Power iteration with two-sided bounds for the Bose–Hubbard model on a graph of eight sites and 15 bonds

The bonds ⟨ij⟩ are 1–2, 1–3, 1–4, 2–3, 2–4, 2–5, 3–4, 3–6, 4–7, 5–6, 5–7, 5–8, 6–7, 6–8, 7–8. N bosons have H = −Σ t(bᵢ†bⱼ + bⱼ†bᵢ) + Σ U nᵢ(nᵢ − 1)/2. Enclose the lowest eigenvalue E₀ for
  (a) N = 2; t = 2; U = 3
  (b) N = 2; t = 2 on 1–2, 1–3, 1–4, 5–8, 6–8, 7–8 and 1 elsewhere; U = 2 on sites 1, 8 and 12 elsewhere
  (c) N = 2; t = 1; U = 4 on sites 1, 8 and −2 elsewhere

Bounds are rounded outwards (lower ones down, upper ones up). Percentages come from the rounded numbers as printed.

(a) Use the symmetric wavefunction ψ of the N positions, labelled by the sites' occupations. A hop from a site with n bosons then carries a factor n. No off-diagonal element is positive, so by Perron–Frobenius some ground state is nonnegative and has every symmetry. Up to the site permutations (1 8)(2 6 4 5 3 7) and (2 3)(5 6), the amplitudes (with their weights) are ψ₁ on 20000000 (2), ψ₂ on 11000000 (12), ψ₃ on 10001000 (12), ψ₄ on 10000001 (2), ψ₅ on 02000000 (6), ψ₆ on 01100000 (12), ψ₇ on 01001000 (6), ψ₈ on 01000100 (12). The weight w counts the configurations that share an amplitude, times N!/Π nᵢ!. H is symmetric for the squared norm Σ wψ², and ⟨H⟩ = Σ wψ(Hψ)/Σ wψ². On the amplitudes, H acts as
  (Hψ)₁ = 3ψ₁ − 12ψ₂
  (Hψ)₂ = −2ψ₁ − 4ψ₂ − 2ψ₃ − 2ψ₅ − 4ψ₆
  (Hψ)₃ = −2ψ₂ − 4ψ₃ − 2ψ₄ − 2ψ₇ − 4ψ₈
  (Hψ)₄ = −12ψ₃
  (Hψ)₅ = −4ψ₂ + 3ψ₅ − 8ψ₆ − 4ψ₇
  (Hψ)₆ = −4ψ₂ − 4ψ₅ − 4ψ₆ − 4ψ₈
  (Hψ)₇ = −4ψ₃ − 4ψ₅ − 8ψ₈
  (Hψ)₈ = −4ψ₃ − 4ψ₆ − 4ψ₇ − 4ψ₈

For any positive ψ, E₀ lies between the least and the greatest ratio Hψ/ψ (Collatz–Wielandt), taken entry by entry. A well-chosen constant minus H amplifies the ground state. Apply 2 − H repeatedly, removing common factors. Each row gives valid bounds, rounded outwards, with the first entry that sets each, and the best are kept:
ψ | Hψ | least ratio | greatest ratio
(1, 1, 1, 1, 1, 1, 1, 1) | (−9, −14, −14, −12, −13, −16, −16, −16) | −16.0000 (ψ₆) | −9.0000 (ψ₁)
(11, 16, 16, 14, 15, 18, 18, 18) | (−159, −220, −232, −192, −235, −268, −268, −280) | −15.6667 (ψ₅) | −13.7142 (ψ₄)
(181, 252, 264, 220, 265, 304, 304, 316) | (−2481, −3644, −3872, −3168, −3861, −4548, −4644, −4752) | −15.2764 (ψ₇) | −13.7071 (ψ₁)
The last ψ has ⟨H⟩ = −74798328/5043832 ≤ −14.8296.

Hence −15.2764 ≤ E₀ ≤ −14.8296, a gap of 3.0% of the trial energy's depth below the best unsymmetrized configuration (at 0). Numerically (uncertified) E₀ ≈ −14.8388, so the lower bound has 98% of the slack.

(b) Now
  (Hψ)₁ = 2ψ₁ − 12ψ₂
  (Hψ)₂ = −2ψ₁ − 2ψ₂ − ψ₃ − 2ψ₅ − 4ψ₆
  (Hψ)₃ = −ψ₂ − 2ψ₃ − 2ψ₄ − 2ψ₇ − 4ψ₈
  (Hψ)₄ = −12ψ₃
  (Hψ)₅ = −4ψ₂ + 12ψ₅ − 4ψ₆ − 2ψ₇
  (Hψ)₆ = −4ψ₂ − 2ψ₅ − 2ψ₆ − 2ψ₈
  (Hψ)₇ = −4ψ₃ − 2ψ₅ − 4ψ₈
  (Hψ)₈ = −4ψ₃ − 2ψ₆ − 2ψ₇ − 2ψ₈

Apply 8 − H repeatedly:
ψ | Hψ | least ratio | greatest ratio
(1, 1, 1, 1, 1, 1, 1, 1) | (−10, −11, −11, −12, 2, −10, −10, −10) | −12.0000 (ψ₄) | 2.0000 (ψ₅)
(18, 19, 19, 20, 6, 18, 18, 18) | (−192, −177, −205, −228, −112, −160, −160, −184) | −18.6667 (ψ₅) | −8.8888 (ψ₆)
(336, 329, 357, 388, 160, 304, 304, 328) | (−3276, −3223, −3739, −4284, −1220, −2900, −3060, −3300) | −11.0413 (ψ₄) | −7.6250 (ψ₅)
The last ψ has ⟨H⟩ = −64588776/6463256 ≤ −9.9932.

Hence −11.0413 ≤ E₀ ≤ −9.9932, a gap of 10% of the trial energy's depth below the best unsymmetrized configuration (at 0). Numerically E₀ ≈ −10.0561, so the lower bound has 94% of the slack.

(c) Now
  (Hψ)₁ = 4ψ₁ − 6ψ₂
  (Hψ)₂ = −ψ₁ − 2ψ₂ − ψ₃ − ψ₅ − 2ψ₆
  (Hψ)₃ = −ψ₂ − 2ψ₃ − ψ₄ − ψ₇ − 2ψ₈
  (Hψ)₄ = −6ψ₃
  (Hψ)₅ = −2ψ₂ − 2ψ₅ − 4ψ₆ − 2ψ₇
  (Hψ)₆ = −2ψ₂ − 2ψ₅ − 2ψ₆ − 2ψ₈
  (Hψ)₇ = −2ψ₃ − 2ψ₅ − 4ψ₈
  (Hψ)₈ = −2ψ₃ − 2ψ₆ − 2ψ₇ − 2ψ₈

Apply 2 − H repeatedly:
ψ | Hψ | least ratio | greatest ratio
(1, 1, 1, 1, 1, 1, 1, 1) | (−2, −7, −7, −6, −10, −8, −8, −8) | −10.0000 (ψ₅) | −2.0000 (ψ₁)
(4, 9, 9, 8, 12, 10, 10, 10) | (−38, −63, −65, −54, −102, −82, −82, −78) | −9.5000 (ψ₁) | −6.7500 (ψ₄)
(46, 81, 83, 70, 126, 102, 102, 98) | (−302, −621, −615, −498, −1026, −814, −810, −770) | −8.1429 (ψ₅) | −6.5652 (ψ₁)
The last ψ has ⟨H⟩ = (−27784 − 603612 − 612540 − 69720 − 775656 − 996336 − 495720 − 905520)/(4232 + 78732 + 82668 + 9800 + 95256 + 124848 + 62424 + 115248) ≤ −7.8276.

Hence −8.1429 ≤ E₀ ≤ −7.8276, a gap of 5.4% of the trial energy's depth below the best unsymmetrized configuration (at −2). Numerically E₀ ≈ −7.8436, so the lower bound has 95% of the slack.